Weighted clusters for the spin-1/2 ring-exchange model on the stacked martini lattice, J = (1, 1, 1, 1), K = 0.2

Spins 1/2 sit on the infinite stacked martini lattice (identical layers directly above each other). Its 3D cell has four sites (A1 to A3, B), and B(0,−1,0) is B shifted by (0,−1,0) cells. Each cell's ten bonds form four symmetry classes:
class 1, J₁ = 1: A1–A2, A1–A3, A2–A3 (in a layer, making triangles)
class 2, J₂ = 1: A1–B(0,−1,0), A2–B(−1,0,0), A3–B (in a layer, making three-arm stars)
class 3, J₃ = 1: A1–A1(0,0,1), A2–A2(0,0,1), A3–A3(0,0,1) (between layers, making chains)
class 4, J₄ = 1: B–B(0,0,1) (between layers, making chains)
H = Σ J Sᵢ·Sⱼ + K Σ R counts each bond once, with K = 0.2 and ħ = 1. Each cell has a term R on the rings A1–A1(0,0,1)–B(0,−1,1)–B(0,−1,0), A2–A2(0,0,1)–B(−1,0,1)–B(−1,0,0) and A3–A3(0,0,1)–B(0,0,1)–B. It is the cyclic permutation of the four spins plus its inverse. Bound the ground-state energy per site, e.

Bounds are rounded outwards (lower ones down, upper ones up). Unless stated otherwise, gaps and percentages come from the printed numbers.

Let c₁, c₂, c₃, c₄ be the means of ⟨S·S⟩ over each class and r that of ⟨R⟩ over the rings. Then e = 0.75 c₁ + 0.75 c₂ + 0.75 c₃ + 0.25 c₄ + 0.15 r. One bond has S·S = −3/4, 1/4 at total spin 0, 1, with levels −0.75, 0.25. R lies between −2 and 2. Term by term, e ≥ −(5/2) × 0.75 − (3/4) × 0.4 = −2.1750.

Any state bounds e from above. These repeat a unit along the given cell vectors, perhaps with commuting or disjoint gates on top, so that interval arithmetic can evaluate them on the infinite lattice.
optimized unit | repeated by | e ≤
16 unentangled spins | (1,0,1) (1,−2,1) (0,0,2) | −0.5206
one 16-site cluster | (1,0,1) (1,−1,−1) (0,1,−2) | −0.6170
one 16-site cluster joined by three 4-site and two 2-site gates | (1,0,1) (1,−2,0) (0,0,2) | −0.6516

For Anderson's cluster bound, spread one cell's total couplings, 3 for c₁, 3 for c₂, 3 for c₃, 1 for c₄ and 0.6 for r, over the matching terms in a cluster, to make an operator W. Averaged over its symmetry copies, ⟨W⟩ = 4e in the ground state, so e ≥ λ/4 for its lowest eigenvalue λ. The weights can be tuned, and other terms added with weights that cancel over equivalent places, since neither changes that average. These are six of 39 clusters tried with tuned weights, each the best trade-off of bound and simplicity in its size range, except IV, picked as a weaker contrast:
I, a class-3 bond with five of its eight neighbours: A1, A1(0,0,1), B(0,−1,0), B(0,−1,1), A2, A2(0,0,1), A3
II, A1 with its five neighbours and two further sites: A1, B(0,−1,0), A2, A3, A1(0,0,1), A1(0,0,−1), B(0,−1,1), B(0,−1,−1)
III, a class-2 bond with seven of its eight neighbours and two further sites: A1, B(0,−1,0), A2(1,−1,0), A1(0,0,1), A1(0,0,−1), B(0,−1,1), B(0,−1,−1), A2, A3, A2(1,−1,1), A2(1,−1,−1)
IV, a square with six of its ten neighbours and two further sites: A1, A2, A2(0,0,1), A1(0,0,1), A3, A3(0,0,1), B, B(0,0,1), B(−1,0,0), B(0,−1,0), B(−1,0,1), B(0,−1,1)
V, B with four of its five neighbours and eight further sites: B, A3, A2(1,0,0), B(0,0,1), B(0,0,−1), A1, A1(1,0,0), A2, A3(1,0,0), A3(0,0,1), A3(0,0,−1), A2(1,0,1), A2(1,0,−1)
VI, B with its five neighbours and ten further sites: B, A1(0,1,0), A3, A2(1,0,0), B(0,0,1), B(0,0,−1), A1(0,1,1), A1(0,1,−1), A3(0,0,1), A3(0,0,−1), A2(1,0,1), A2(1,0,−1), A1, A1(1,0,0), A2, A3(1,0,0)

The table has certified lower bounds on e, with the number of free weights in brackets. The gap is from a row's best bound to the best trial state's energy, relative to 0.6891, that state's depth below the infinite-temperature energy 0.0375.
cluster | sites | bonds by class | equal weights | tuned weights | added pair terms | added four-site terms | gap | seconds
I | 7 | 4+2+2+1 | −1.0191 | −0.9078 (5) | −0.8982 (13) | −0.8880 (61) | 34% | 0.2
II | 8 | 3+3+2+2 | −0.9214 | −0.8079 (2) | −0.8079 (3) | none free | 23% | 0.3
III | 11 | 3+6+4+2 | −0.8767 | −0.7793 (7) | −0.7706 (17) | −0.7664 (154) | 17% | 20
IV | 12 | 6+6+3+3 | −0.8709 | none free | none free | none free | 32% | 0.1
V | 13 | 6+6+4+2 | −0.8767 | −0.7710 (3) | −0.7648 (8) | not run | 16% | 1
VI | 16 | 6+9+6+2 | −0.8479 | −0.7581 (7) | −0.7447 (25) | not run | 14% | 29
On VI, tuned weights close 46% of the gap from −0.8479 and added pair terms 6.8%. The 11 sites of III beat the 12 of IV by 0.1045.

Number the sites of VI from 1 to 16. Each row's terms share its weight evenly.
for | terms | equal weight | mean in a ground state of that W | tuned weight
c₁ | 3–13, 4–14 | 1 | 0.000 | 1.2
c₁ | 3–15, 4–16 | 1 | 0.000 | 1.19
c₁ | 13–15, 14–16 | 1 | −0.750 | 0.61
c₂ | 1–2 | 1/3 | −0.157 | 0.35
c₂ | 1–3, 1–4 | 2/3 | −0.157 | 1.74
c₂ | 5–7, 6–8 | 2/3 | −0.324 | 0.25
c₂ | 5–9, 5–11, 6–10, 6–12 | 4/3 | −0.324 | 0.66
c₃ | 2–7, 2–8 | 1 | −0.450 | 0.33
c₃ | 3–9, 3–10, 4–11, 4–12 | 2 | −0.450 | 2.67
c₄ | 1–5, 1–6 | 1 | −0.198 | 1
r | 2–7–5–1, 8–2–1–6 | 0.2 | −0.479 | 0.15
r | 3–9–5–1, 4–11–5–1, 10–3–1–6, 12–4–1–6 | 0.4 | −0.479 | 0.45
Equal weights let c₁ be −0.750 on 13–15 but 0.000 on the equivalent 3–15. Tuning gives these two terms the weights 0.31 and 0.60, and both means become −0.198 in a mixture of the tuned W's lowest states. For total Sᶻ = 0, 1, 2, 3, 4, W's lowest levels are −3.0323, −3.0323, −3.0320, −3.0320, −2.8727, and no other sector goes below the least of them. With these rounded weights, interval Cholesky factorization proves W ≥ −3.0323, so e ≥ −0.7581.

That optimum still tells apart operators that the lattice makes equivalent. Added terms equalize the sets (a), (b) and (c) in turn, each the best of up to four tried, using six of the 18 further free weights.
set | added terms | mean just before its turn | weight
(a) | S·S on 2–3, 2–4 | 0.161 | −0.285
(a) | S·S on 3–4 | 0.132 | −0.58
(a) | S·S on 7–9, 7–11, 8–10, 8–12 | 0.199 | 0.427
(a) | S·S on 9–11, 10–12 | 0.198 | 0.438
(b) | S·S on 2–9, 2–10, 2–11, 2–12 | −0.203 | −0.292
(b) | S·S on 3–7, 3–8, 4–7, 4–8 | −0.144 | 0.281
(b) | S·S on 3–11, 3–12, 4–9, 4–10 | −0.170 | 0.011
(c) | S·S on 5–8, 6–7 | −0.211 | 0.042
(c) | S·S on 5–10, 5–12, 6–9, 6–11 | −0.247 | −0.042
The twelve earlier weights are now 1.204, 1.204, 0.592, 0.305, 1.626, 0.265, 0.804, 0.192, 2.808, 1, 0.118, 0.482. With this rounding, W ≥ −2.9848, so e ≥ −0.7462, a gain of 0.0119. With unrounded weights, the three steps bring 78%, 20% and 2% of the gain. The table's −0.7447 comes from a separate certificate, with all 25 free weights tuned to seven decimals.

The best lower bound is the table's entry for VI with added pair terms, whose certificate isn't printed. So −0.7447 ≤ e ≤ −0.6516, which is 0.1310 to 0.2241 below the unentangled state's −0.5206. Diagonalizing 16 sites with periods (1,0,1) (1,−1,−1) (0,1,−2) gives an uncertified −0.7076.
uncertified mean | optimum of cluster VI | best trial state | difference × coefficient in e
c₁ | −0.1912 | −0.1683 | 0.0172
c₂ | −0.2765 | −0.2755 | 0.0008
c₃ | −0.3757 | −0.3291 | 0.0350
c₄ | −0.2613 | −0.2907 | −0.0074
r | −0.3120 | 0.0053 | 0.0476
The last column adds up to 0.0932, which differs from cluster VI's gap of 0.0931 owing to rounding.

Retuning cluster V, without added terms, at other values of K gives these bounds, beside some of its uncertified means:
K | e ≥ | r
−0.4 | −0.9969 | 0.88
−0.2 | −0.8738 | 0.73
0 | −0.7820 | 0.44
0.4 | −0.8823 | −0.98
0.6 | −1.0463 | −1.19
1 | −1.4347 | −1.39
Used as a trial state at another K, the original ground state has energy e + (0.75 r)(K − 0.2), which can't be below that row's bound. Since e ≤ −0.6516, K = 1 gives r ≥ (−1.4347 + 0.6516)/0.6 ≥ −1.306 and K = −0.2 gives r ≤ (−0.8738 + 0.6516)/(−0.3) ≤ 0.741.